Bounds on the lowest ²Σ⁺ and ⁴Σ⁺ levels of three electrons on three charges 3/2 (line with spacings R and 2R, R = 2 bohr)

Three electrons move in the continuum around fixed point charges: X(1), X(2) and X(3) lie on a line in that order, with spacings R and 2R, where R = 2. In atomic units Ĥ = h₁ + h₂ + h₃ + 1/r₁₂ + 1/r₁₃ + 1/r₂₃, with h = −∇²/2 − (3/2)/r_X(1) − (3/2)/r_X(2) − (3/2)/r_X(3). Energies omit the Coulomb energy among the centres, (9/4)/2 + (9/4)/4 + (9/4)/6 = 2.0625. The point group is C∞v, of whose rotations about the z axis only multiples of 45° are used to sort the states. In each of the sectors ²Σ⁺ (totally symmetric) and ⁴Σ⁺, the levels are E₀ ≤ E₁ ≤ …, with each multiplet counted once. Enclose E₀.

Bounds are rounded outwards (lower ones and ρ down, upper ones up). Percentage gaps come from the printed numbers.

The simplest bound unites the centres. With the hydrogen-like g_A = −∇²/2 − 4.5/r_A, h = (1/3)g_X(1) + (1/3)g_X(2) + (1/3)g_X(3), so dropping the repulsion and filling each g's shells gives at least −22.78125 for doublets (1s² 2s) and −15.1875 for quartets (1s 2s 2p). The states of h below −0.49 are counted by the eigenvalues above 1 of its Birman–Schwinger kernel. Expanding that in 1518 Sturmians, with a bound on the rest, shows that eigenvalue number 27 is at most 0.991, so there are only 26: 10×σ + 5×π + 2×δ + φ. Gaussian orbitals |i⟩ approximate those, and 4×σ + 3×π more allow for correlation. Bounds on their residuals prove h ≥ Σ eᵢ|i⟩⟨i| − 0.49(1 − P), where P projects on all 36. These are the main ones used below, with their radius about the centre of charge, their mean inverse distance from each kind of centre (which shows where they sit) and their e:

orbital | √⟨r²⟩ | ⟨1/r_X(1)⟩ | ⟨1/r_X(2)⟩ | ⟨1/r_X(3)⟩ | e
1σ | 1.91 | 0.90 | 1.18 | 0.22 | −2.3696
2σ | 2.40 | 1.17 | 0.92 | 0.23 | −1.9001
3σ | 3.40 | 0.19 | 0.28 | 1.46 | −1.7583
1π | 2.67 | 0.46 | 0.52 | 0.21 | −1.1742
4σ | 2.8 | 0.31 | 0.52 | 0.42 | −1.0846
5σ | 3.4 | 0.45 | 0.40 | 0.24 | −0.9140
1δ | 3.9 | 0.28 | 0.31 | 0.20 | −0.7339
1φ | 5.5 | 0.19 | 0.21 | 0.17 | −0.5001

Without repulsion a configuration has its bare energy, the sum of its e. Bazley's projection restores part of the repulsion: by Cauchy–Schwarz, 1/r₁₂ is at least the operator that is (Q r₁₂ Q)⁻¹ on a set Q of orbital pairs and 0 elsewhere. One use of it is to split Ĥ into pairs, as half the sum of hᵢ + hⱼ + 2/rᵢⱼ. Each term is then above −3.710 (³Σ⁺) as a triplet and −3.712 (¹Σ⁺) as a singlet. That gives (3/4)(−3.710 − 3.712) ≥ −5.567 for doublets, which have on average 3/2 pairs of each kind, and (3/2)(−3.710) ≥ −5.565 for quartets, whose three pairs are all triplets. With the three projected repulsions kept together, a state with an electron outside P is only known to lie above the other two electrons' bound plus that electron's −0.49. That is a ceiling on the bounds, at −4.071 − 0.49 = −4.561 for doublets and −3.919 − 0.49 = −4.409 for quartets. With all pairs in Q, the sectors with the lowest bounds are:

sector | lowest configuration | bare | configurations | E₀ ≥
²Σ⁺ | (1σ)² 2σ | −2.3696 − 2.3696 − 1.9001 = −6.6393 | 2038 | −5.406
²Π | (1σ)² 1π | −2.3696 − 2.3696 − 1.1742 = −5.9134 | 2744 | ceiling
²Δ | (1σ)² 1δ | −2.3696 − 2.3696 − 0.7339 = −5.4731 | 1860 | ceiling
²Φ | (1σ)² 1φ | −2.3696 − 2.3696 − 0.5001 = −5.2393 | 1141 | ceiling
²Σ⁻ | 1σ (1π)² | −2.3696 − 1.1742 − 1.1742 = −4.7180 | 1128 | ceiling
⁴Σ⁺ | 1σ 2σ 3σ | −2.3696 − 1.9001 − 1.7583 = −6.0280 | 842 | −5.142
⁴Π | 1σ 2σ 1π | −2.3696 − 1.9001 − 1.1742 = −5.4439 | 1274 | −4.485
⁴Δ | 1σ 2σ 1δ | −2.3696 − 1.9001 − 0.7339 = −5.0036 | 850 | ceiling
⁴Φ | 1σ 2σ 1φ | −2.3696 − 1.9001 − 0.5001 = −4.7698 | 511 | ceiling
⁴Σ⁻ | 1σ (1π)² | −2.3696 − 1.1742 − 1.1742 = −4.7180 | 632 | ceiling

The next bare energies in ²Σ⁺ are (1σ)² 3σ at −6.4975, 1σ (2σ)² at −6.1698 and 1σ 2σ 3σ at −6.0280. The next bare energies in ⁴Σ⁺ are 1σ 2σ 4σ at −5.3543, 1σ 3σ 4σ at −5.2125 and 1σ 2σ 5σ at −5.1837. With Q limited to pairs of the lowest orbitals (46 s in all), the ceiling and the first two levels' bounds are:

orbitals | ²Σ⁺ ceiling | E₀ ≥ | E₁ ≥ | ⁴Σ⁺ ceiling | E₀ ≥ | E₁ ≥
2 | −4.618 | −5.887 | −5.877 | −4.618 | −5.610 | −5.213
3 | −4.608 | −5.459 | −5.202 | −4.413 | −5.186 | −5.008
5 | −4.604 | −5.455 | −5.199 | −4.413 | −5.186 | −5.008
7 | −4.593 | −5.442 | −5.174 | −4.412 | −5.170 | −4.736
12 | −4.590 | −5.438 | −5.169 | −4.411 | −5.165 | −4.655
18 | −4.586 | −5.433 | −5.165 | −4.411 | −5.161 | −4.464
26 | −4.585 | −5.431 | −5.162 | −4.410 | −5.158 | −4.425
31 | −4.578 | −5.423 | −5.155 | −4.410 | −5.151 | −4.422
36 | −4.561 | −5.406 | −5.145 | −4.409 | −5.142 | −4.415

For a normalized ψ of K symmetrized correlated Gaussians, λ = ⟨Ĥ⟩ is an upper bound and r = (Ĥ − λ)ψ is the residual. If λ < ρ ≤ E₁, then (Ĥ − E₀)(Ĥ − ρ) ≥ 0, which gives Temple's E₀ ≥ λ − ‖r‖²/(ρ − λ). Even with half its kinetic energy, h is certified to stay above −4. So with T the electrons' kinetic energy and any s > 0, Ĥ + c ≥ (T + s)/2 for c = 12 + s/2. Dividing the product by Ĥ + c discounts the residual's short wavelengths, and gives the weighted bound E₀ ≥ λ − μ(ρ + c)/(ρ − λ) for a certified μ ≥ 2⟨r|(T + s)⁻¹|r⟩. Both norms are rounded up far enough to cover the rounding of λ.

²Σ⁺ has ρ = −5.145, s = 2 and c = 13:

K | λ | ‖r‖² | μ | Temple's bound | weighted bound | seconds
4 | −5.224 | 4.16 | 0.220 | −57.9 | −27.099 | 0.1
8 | −5.308 | 3.31 | 0.108 | −25.7 | −10.513 | 0.3
16 | −5.347 | 2.36 | 0.0420 | −17.1 | −6.981 | 0.7
32 | −5.363 | 1.37 | 0.0122 | −11.65 | −5.803 | 2.4
64 | −5.368 | 0.776 | 0.00330 | −8.85 | −5.485 | 6.4
128 | −5.3694 | 0.408 | 0.000694 | −7.19 | −5.3937 | 22
256 | −5.36966 | 0.192 | 0.000144 | −6.225 | −5.37470 | 79

In the last row ρ − λ = 0.22466, so the weighted bound subtracts 0.000144·7.855/0.22466 ≤ 0.00504.

⁴Σ⁺ has ρ = −4.415, s = 2 and c = 13:

K | λ | ‖r‖² | μ | Temple's bound | weighted bound | seconds
4 | −5.001 | 4.53 | 0.191 | −12.74 | −7.800 | 0.1
8 | −5.070 | 3.21 | 0.0752 | −9.98 | −6.056 | 0.2
16 | −5.102 | 2.22 | 0.0313 | −8.34 | −5.494 | 0.6
32 | −5.114 | 1.44 | 0.00854 | −7.18 | −5.219 | 1.5
64 | −5.1177 | 0.712 | 0.00188 | −6.14 | −5.1407 | 5.4
128 | −5.11849 | 0.319 | 0.000394 | −5.572 | −5.12330 | 19
256 | −5.118640 | 0.185 | 7.60×10⁻⁵ | −5.382 | −5.119568 | 80

In the last row ρ − λ = 0.703640, so the weighted bound subtracts 7.60×10⁻⁵·8.585/0.703640 ≤ 0.000928.

Here are the lower bounds together. In brackets is each one's gap to the best upper bound, relative to the ionization energy (the ion's ground energy, from a separate trial function, less this level's upper bound: −4.040 + 5.369 = 1.329 for ²Σ⁺) and the mean electron repulsion (0.874 for ⁴Σ⁺).

method | ²Σ⁺ | ⁴Σ⁺
united centres | −22.782 (1310%) | −15.188 (1152%)
bare | −6.6393 (96%) | −6.0280 (104%)
pairs | −5.567 (15%) | −5.565 (51%)
Bazley, 36 orbitals | −5.406 (2.7%) | −5.142 (2.7%)
Temple | −6.225 (64%) | −5.382 (30%)
weighted | −5.37470 (0.38%) | −5.119568 (0.11%)
E₀ ∈ | [−5.37470, −5.36966] | [−5.119568, −5.118640]

⁴Σ⁺ − ²Σ⁺ is in [0.250092, 0.256060], and the first row whose bound on ⁴Σ⁺ proves that order is "Bazley, 36 orbitals". Adding 2.0625 for the centres puts ²Σ⁺ above −3.313, at least 0.062 above separated centres with one 1s electron on a charge 3/2, one 1s electron on another charge 3/2 and one 1s electron on another charge 3/2 (−9/8 − 9/8 − 9/8 = −3.375). Adding 2.0625 for the centres puts ⁴Σ⁺ above −3.058, at least 0.317 above separated centres with one 1s electron on a charge 3/2, one 1s electron on another charge 3/2 and one 1s electron on another charge 3/2. The lowest doublet is ²Σ⁺, as the same methods give at least −4.561 in every other sector. The lowest quartet is ⁴Σ⁺, as the same methods give ⁴Π ≥ −4.485 and at least −4.409 in every other sector. The last trial functions have these means, which are not bounds (Σ runs over the electrons or their pairs, and equivalent centres are averaged):

state | kinetic energy | r₁₂ | Σ1/rᵢⱼ | Σ1/r_X(1) | Σ1/r_X(2) | Σ1/r_X(3)
²Σ⁺ | 3.101 | 4.09 | 1.015 | 2.133 | 2.280 | 1.912
⁴Σ⁺ | 3.661 | 4.25 | 0.874 | 2.213 | 2.301 | 1.922